Elementary eigenfunctions of Li²⁺ beside an antiproton at E = −2/25

An electron in ℝ³ has H = −½Δ − 3/r_A + 1/r_B in atomic units, with A and B fixed R apart. In ξ = (r_A+r_B)/R and η = (r_B−r_A)/R, some eigenfunctions are an exponential times a polynomial. At which distances does that happen for axial angular momentum 3 and energy −2/25? Which levels are these, and what bounds follow at other R?

Bounds are rounded outwards (lower ones down, upper ones up). Slacks come from the printed bounds.

Put p = (1/5)R and ψ = (x+iy)³f(ξ)g(η), with AB along z. Then 2r_Ar_B(H + 2/25) acts on fg as X + Y, where
X = −(ξ²−1)∂² − 8ξ∂ + p²(ξ²−1) − 10pξ and Y = −(1−η²)∂² + 8η∂ + p²(1−η²) − 20pη,
the last coefficients being R times the charges' sum 2 and difference 4. A solution needs Xf = αf and Yg = −αg. With s = ξ − 1, X acts as follows on the powers of s that multiply e^(−ps):
1 → −2p − 2ps,
s → −8 + (2p − 8)s.
So it keeps polynomials of degree 1. In w = −η − 1, −Y has the same form, and keeps those of degree 6:
1 → −12p − 12pw,
w → −8 + (−8p − 8)w − 10pw²,
w² → −20w + (−4p − 18)w² − 8pw³,
w³ → −36w² − 30w³ − 6pw⁴,
w⁴ → −56w³ + (4p − 44)w⁴ − 4pw⁵,
w⁵ → −80w⁴ + (8p − 60)w⁵ − 2pw⁶,
w⁶ → −108w⁵ + (12p − 78)w⁶.

The leading minors of α minus the first tridiagonal matrix are
α + 2p,
α² + 8α − 4p².
The leading minors of α minus the second tridiagonal matrix begin
α + 12p,
α² + 20pα + 8α + 96p²,
α³ + 24pα² + 26α² + 176p²α + 192pα + 144α + 384p³ − 672p²,
α⁴ + 24pα³ + 56α³ + 176p²α² + 624pα² + 924α² + 384p³α − 1152p²α + 3456pα + 4320α − 16128p³ − 20160p².
Eliminating α, the two determinants share a root, for p ≠ 0, exactly when 49p¹⁰ − 33455p⁸ + 6225955p⁶ − 185975325p⁴ + 1362933000p² + 702702000 = 0. That has 4 positive roots. The zeros of f on ξ > 1 and of g on |η| < 1 then say which level it is, by Sturm's theorem, and it is named after its united-atom limit.

p ≈ 3.544, R₀ in [17.721, 17.722], α ≈ 4.14: f ≈ (ξ−1.71)e^(−pξ) has one node and g ≈ (η+4.05)(η+2.99)(η+2.24)(η+1.69)(η+1.30)(η−0.69)e^(pη) has one node, so this is 6gφ.
p ≈ 4.760, R₀ in [23.798, 23.799], α ≈ −14.33: f ≈ (ξ+0.66)e^(−pξ) has no node and g ≈ (η+2.94)(η+2.17)(η+1.64)(η+1.28)(η−0.53)(η−0.82)e^(pη) has 2 nodes, so this is 6hφ.
p ≈ 17.25, R₀ in [86.253, 86.254], α ≈ 30.73: f ≈ (ξ−1.12)e^(−pξ) has one node and g ≈ (η+1.45)(η+1.26)(η+1.14)(η+1.06)(η−0.82)(η−0.93)e^(pη) has 2 nodes, so this is 7hφ.
p ≈ 18.72, R₀ in [93.599, 93.6], α ≈ −41.65: f ≈ (ξ+0.90)e^(−pξ) has no node and g ≈ (η+1.32)(η+1.16)(η+1.07)(η−0.75)(η−0.88)(η−0.95)e^(pη) has 3 nodes, so this is 7iφ.

By the virial theorem the product RE falls along a level as R grows. So (−2/25)R₀/R is a lower bound at every R < R₀, and an upper bound at every R > R₀. Here it is beside enclosures from long Laguerre and Legendre series with proved tails, the slack being its distance from their nearer end:
level | R | bound | enclosure | slack/(−E)
6gφ | 17 | E ≥ −0.08340 | [−0.07885, −0.07884] | 5.8%
6gφ | 19 | E ≤ −0.07461 | [−0.08195, −0.08194] | 8.9%
6hφ | 22 | E ≥ −0.08655 | [−0.07716, −0.07715] | 12%
6hφ | 25 | E ≤ −0.07615 | [−0.08180, −0.08179] | 6.9%
7hφ | 80 | E ≥ −0.08626 | [−0.07908, −0.07907] | 9.1%
7hφ | 90 | E ≤ −0.07666 | [−0.08050, −0.08049] | 4.8%
7iφ | 90 | E ≥ −0.08320 | [−0.07949, −0.07948] | 4.7%
7iφ | 100 | E ≤ −0.07487 | [−0.08082, −0.08081] | 7.4%